Weighted Anderson clusters for the spin-(½, 1, ½) Heisenberg three-leg triangular strip

Each cell n ∈ ℤ has spins aₙ, bₙ and cₙ of lengths ½, 1 and ½ (ħ = 1), and

H = Σₙ [−aₙ·aₙ₊₁ − bₙ·bₙ₊₁ − cₙ·cₙ₊₁ + 0.75 (aₙ·bₙ + bₙ·cₙ + bₙ·aₙ₊₁ + cₙ·bₙ₊₁)].

Bound the ground-state energy per cell, e, by sharing each coupling among its copies in a finite cluster, equally and then optimally.

Gaps and percentage ranges come from the printed, rounded bounds, and the ranges are rounded outwards (lower ends down, upper ends up).

If the translates of K add up to H, then e is at least K's lowest level. All bounds are verified and rounded outwards. On the consecutive sites a₁, b₁, c₁, a₂, b₂, c₂ (written a₁…c₂), equal shares give

K = −a₁·a₂ − b₁·b₂ − c₁·c₂ + (3/8) (a₁·b₁ + a₂·b₂ + b₁·c₁ + b₂·c₂) + (3/4) (b₁·a₂ + c₁·b₂).

The sectors of K begin at −3.819 for total spin 0 (6 multiplets), −3.481 for 1 (13), −2.803 for 2 (11), −1.648 for 3 (5) and 0 for 4 (1). The lowest is a root of 256λ⁴ + 448λ³ − 2064λ² + 90λ + 945. So e ≥ −3.819.

The lowest multiplet has ⟨a₁·b₁⟩ = −0.84 and ⟨a₂·b₂⟩ = −0.65; ⟨b₁·c₁⟩ = −0.65 and ⟨b₂·c₂⟩ = −0.84. To first order, moving part of a positive coupling to a copy with a higher mean raises the level. Optimizing and rounding gives

K = −a₁·a₂ − b₁·b₂ − c₁·c₂ + 0.75 a₂·b₂ + 0.75 b₁·c₁ + 0.75 b₁·a₂ + 0.75 c₁·b₂.

The sectors of K begin at −3.75 for total spin 0, −3.590 for 1, −3.243 for 2, −2 for 3 and 0 for 4. So e ≥ −3.75.

Matrix-product states of bond dimension χ give e ≤ −3.218 (χ = 2), −3.364 (χ = 4), −3.397 (χ = 8), −3.403 (χ = 16) and −3.405 (χ = 32 to 48). For 8 of the 17 clusters tried, picked by their results, the table has the lower bound with equal shares, that level's total spin, and the bound with optimized shares. A gap is the distance to −3.405 as a fraction of |e| ≈ 3.405.

cluster | spins | states | equal shares | total spin | gap | optimized | gap | time
b₁…a₃ | 6 | 144 | −3.75 | 0 | 10% | −3.75 | 10% | 0.02 s
b₁…b₃ | 7 | 432 | −3.582 | 1 | 5.2% | −3.567 | 4.8% | 0.06 s
a₁…b₃ | 8 | 864 | −3.601 | ½ | 5.8% | −3.567 | 4.8% | 0.3 s
b₁…a₄ | 9 | 1728 | −3.596 | 0 | 5.6% | −3.567 | 4.8% | 2 s
a₁…a₄ | 10 | 3456 | −3.564 | ½ | 4.7% | −3.526 | 3.6% | 0.9 s
c₁…c₄ | 10 | 3456 | −3.564 | ½ | 4.7% | −3.526 | 3.6% | 1 s
b₁…b₄ | 10 | 5184 | −3.529 | 1 | 3.6% | −3.497 | 2.7% | 2 s
a₁…b₄ | 11 | 10368 | −3.542 | ½ | 4.0% | −3.497 | 2.7% | 7 s

So −3.497 ≤ e ≤ −3.405. The lower bound comes from the row b₁…b₄, whose shares are listed below. On b₁…a₄ optimizing gains 0.029. With the rest kept equal, reweighting aₙ·aₙ₊₁, bₙ·bₙ₊₁ and cₙ·cₙ₊₁ alone recovers 97% of the unrounded gain; aₙ·bₙ, bₙ·cₙ, bₙ·aₙ₊₁ and cₙ·bₙ₊₁ alone, over 99.9% (separate gains need not add up).

On b₁…b₄, the rounded shares below, listed from left to right, prove e ≥ −3.497. At the optimum, some state of the lowest level gives all copies of a term one mean. The means are uncertified.

term | copies' means at equal shares | new shares | common mean at the optimum | trial state
aₙ·aₙ₊₁ | 0.23, 0.23 | −0.5, −0.5 | 0.240 | 0.232
bₙ·bₙ₊₁ | 0.98, 0.94, 0.98 | −0.33, −0.35, −0.32 | 0.959 | 0.929
cₙ·cₙ₊₁ | 0.23, 0.23 | −0.49, −0.51 | 0.240 | 0.232
aₙ·bₙ | −0.67, −0.67, −0.75 | 0.25, 0.42, 0.08 | −0.686 | −0.671
bₙ·cₙ | −0.75, −0.67, −0.67 | 0.07, 0.43, 0.25 | −0.686 | −0.671
bₙ·aₙ₊₁ | −0.75, −0.67, −0.67 | 0.07, 0.43, 0.25 | −0.686 | −0.671
cₙ·bₙ₊₁ | −0.67, −0.67, −0.75 | 0.25, 0.42, 0.08 | −0.686 | −0.671

The classical energy is −3, so fluctuations deepen it by 13.5 to 16.6%. Linear spin-wave theory gives −3.3645, above [−3.497, −3.405].

With coupling J on aₙ·bₙ, bₙ·cₙ, bₙ·aₙ₊₁ and cₙ·bₙ₊₁, the cluster a₁…c₂ has these rounded best shares. The upper bounds use χ ≤ 16.

J | equal-share bound | shares of aₙ·bₙ | bₙ·cₙ | e ≥ | e ≤
0.375 | −2.647 | 0, 0.375 | 0.375, 0 | −2.625 | −2.414
1.125 | −5.005 | 0, 1.125 | 1.125, 0 | −4.875 | −4.417
1.5 | −6.199 | 0, 1.5 | 1.5, 0 | −6 | −5.444
2.25 | −8.601 | 0, 2.25 | 2.25, 0 | −8.25 | −7.516